Thermal magnetization of the spin-½ XY ferromagnet in a field on the hyperkagome lattice at T = 8

The infinite hyperkagome lattice has sites A to F in each cell (x,y,z). The bonds are A–B(1,0,0), A–C, A–D, A–F(0,0,−1), B–C, B–E, B–F(−1,0,−1), C–D, C–E, D–E(0,−1,0), D–F, E–F(0,1,0) and their translates, where a bare letter means cell 0. Each site has Pauli matrices X, Y, Z, and H is the sum of −XᵢXⱼ − YᵢYⱼ over bonds and −3 Zᵢ over sites. Bound ⟨Z₁⟩, where spin 1 is on A, in any equilibrium state at temperature T = 8 that has all of H's symmetries.

Bounds are rounded outwards (lower ones down, upper ones up), unless marked "about". Gaps come from the printed numbers.

In equilibrium no local operator a can lower the free energy, which gives the energy–entropy balance ⟨a†[H,a]⟩/T ≥ ⟨a†a⟩ ln(⟨a†a⟩/⟨aa†⟩). The right side is convex, and so at least its tangent (1 + t)⟨a†a⟩ − c⟨aa†⟩ whenever c ≥ eᵗ.

Number the nearby sites 2 = B(1,0,0), 3 = C, 4 = D, 5 = F(0,0,−1), 6 = C(1,0,0), 7 = E(1,0,0). Then [H, X₁] = 2iZ₁Y₂ + 2iZ₁Y₃ + 2iZ₁Y₄ + 2iZ₁Y₅ − 6iY₁ and [H, Z₁] = 2iY₁X₂ − 2iX₁Y₂ + 2iY₁X₃ − 2iX₁Y₃ + 2iY₁X₄ − 2iX₁Y₄ + 2iY₁X₅ − 2iX₁Y₅, and so on. Symmetry, with complex conjugation, reduces the averages needed below to m₁ = ⟨Z₁⟩, m₂ = ⟨Z₁Z₂⟩, m₃ = ⟨X₁X₂⟩, m₄ = ⟨X₂X₃⟩, m₅ = ⟨X₂X₄⟩, m₆ = ⟨X₁X₂Z₅⟩, m₇ = ⟨X₁X₂Z₃⟩, m₈ = ⟨X₁X₂Z₄⟩, m₉ = ⟨Z₁X₂X₃⟩ and m₁₀ = ⟨Z₁X₂X₄⟩. Each inequality is scaled to whole numbers.

For a lower bound:
a = X₂ + iY₂ + Z₁X₂ + iZ₁Y₂ has ⟨a†a⟩ = 4 − 4m₂, ⟨aa†⟩ = 4 + 8m₁ + 4m₂ and ⟨a†[H,a]⟩ = −24 + 24m₂ + 64m₃, and with t = −1/8, c = 23/26 gives −77 + 184m₁ + 261m₂ + 208m₃ ≥ 0.
a = X₂ + iY₂ has ⟨a†a⟩ = 2 − 2m₁, ⟨aa†⟩ = 2 + 2m₁ and ⟨a†[H,a]⟩ = −12 + 12m₁ + 16m₃, and with t = −1/4, c = 11/14 gives −5 + 16m₁ + 7m₃ ≥ 0.
a = Z₂ + iX₁Y₂ − iY₁X₂ − Z₁ has ⟨a†a⟩ = 4 − 4m₂ + 8m₃, ⟨aa†⟩ = 4 − 4m₂ − 8m₃ and ⟨a†[H,a]⟩ = 16 − 16m₂ + 96m₃ + 16m₄ + 16m₅, and with t = 1, c = 11/4 gives 5 − 5m₂ − 26m₃ + 2m₄ + 2m₅ ≥ 0.
Added with weights 1, 150, 48, these make −587 + 2584m₁ + 21m₂ + 10m₃ + 96m₄ + 96m₅ ≥ 0. As no m exceeds 1 in size, m₁ ≥ 91/646, about 0.141.

For an upper bound:
a = Z₂ + Z₁ − Z₁Z₂ has ⟨a†a⟩ = 3 − 4m₁ + 2m₂, ⟨aa†⟩ = 3 − 4m₁ + 2m₂ and ⟨a†[H,a]⟩ = 48m₃ − 16m₆ − 16m₇ − 16m₈, and with t = 0, c = 1 gives 3m₃ − m₆ − m₇ − m₈ ≥ 0.
a = X₂ − iY₂ + X₁ − iY₁ has ⟨a†a⟩ = 4 + 4m₁ + 4m₃, ⟨aa†⟩ = 4 − 4m₁ + 4m₃ and ⟨a†[H,a]⟩ = 24 + 16m₁ − 8m₂ + 56m₃ − 8m₆ − 8m₉ − 8m₁₀, and with t = 1/2, c = 5/3 gives 11 − 32m₁ − 3m₂ + 23m₃ − 3m₆ − 3m₉ − 3m₁₀ ≥ 0.
a = X₂ − iY₂ − X₁ + iY₁ has ⟨a†a⟩ = 4 + 4m₁ − 4m₃, ⟨aa†⟩ = 4 − 4m₁ − 4m₃ and ⟨a†[H,a]⟩ = 24 + 32m₁ + 8m₂ + 8m₃ + 8m₆ + 8m₉ + 8m₁₀, and with t = 1, c = 11/4 gives 6 − 15m₁ + m₂ − 2m₃ + m₆ + m₉ + m₁₀ ≥ 0.
a = X₂ − iY₂ − X₁Z₂ + iY₁Z₂ has ⟨a†a⟩ = 4 + 4m₁ + 4m₃, ⟨aa†⟩ = 4 − 4m₁ − 4m₃ and ⟨a†[H,a]⟩ = 32 + 32m₁ + 88m₃ + 8m₄ + 8m₅ + 8m₆ + 8m₇ + 8m₈, and with t = 3/2, c = 9/2 gives 12 − 24m₁ − 17m₃ + m₄ + m₅ + m₆ + m₇ + m₈ ≥ 0.
Added with weights 5, 4, 12, 5, these make 176 − 428m₁ − 2m₃ + 5m₄ + 5m₅ ≥ 0. As no m exceeds 1 in size, m₁ ≤ 47/107, about 0.439.

Imposing this for every a on k connected sites, at 12 equally spaced t up to ±1.1, with stationarity and positive density matrices on k + 1 sites, is a semidefinite program. Gaps are relative to the last interval's midpoint, 0.335.
k | shapes of k sites | unknown averages | m₁ ≥ | m₁ ≤ | gap | time
1 | 1 | 3 | −0.065 | 0.496 | 167% | 0.07 s
2 | 1 | 15 | 0.254 | 0.396 | 42% | 0.1 s
3 | 3 | 81 | 0.284 | 0.386 | 30% | 4 s

At k = 3, the range is [−1.000, 1.000] without the balance inequalities, [0.284, 0.667] with only the negative t, [0.226, 0.386] with only the positive t, and [0.282, 0.391] with four t up to ±0.9. Leaving out stationarity changes neither end by as much as 0.001. At other temperatures, with the t spaced to suit, it is [0.090, 0.097] at T = 32, [0.168, 0.197] at T = 16, [0.364, 0.641] at T = 4 and [0.345, 0.821] at T = 2.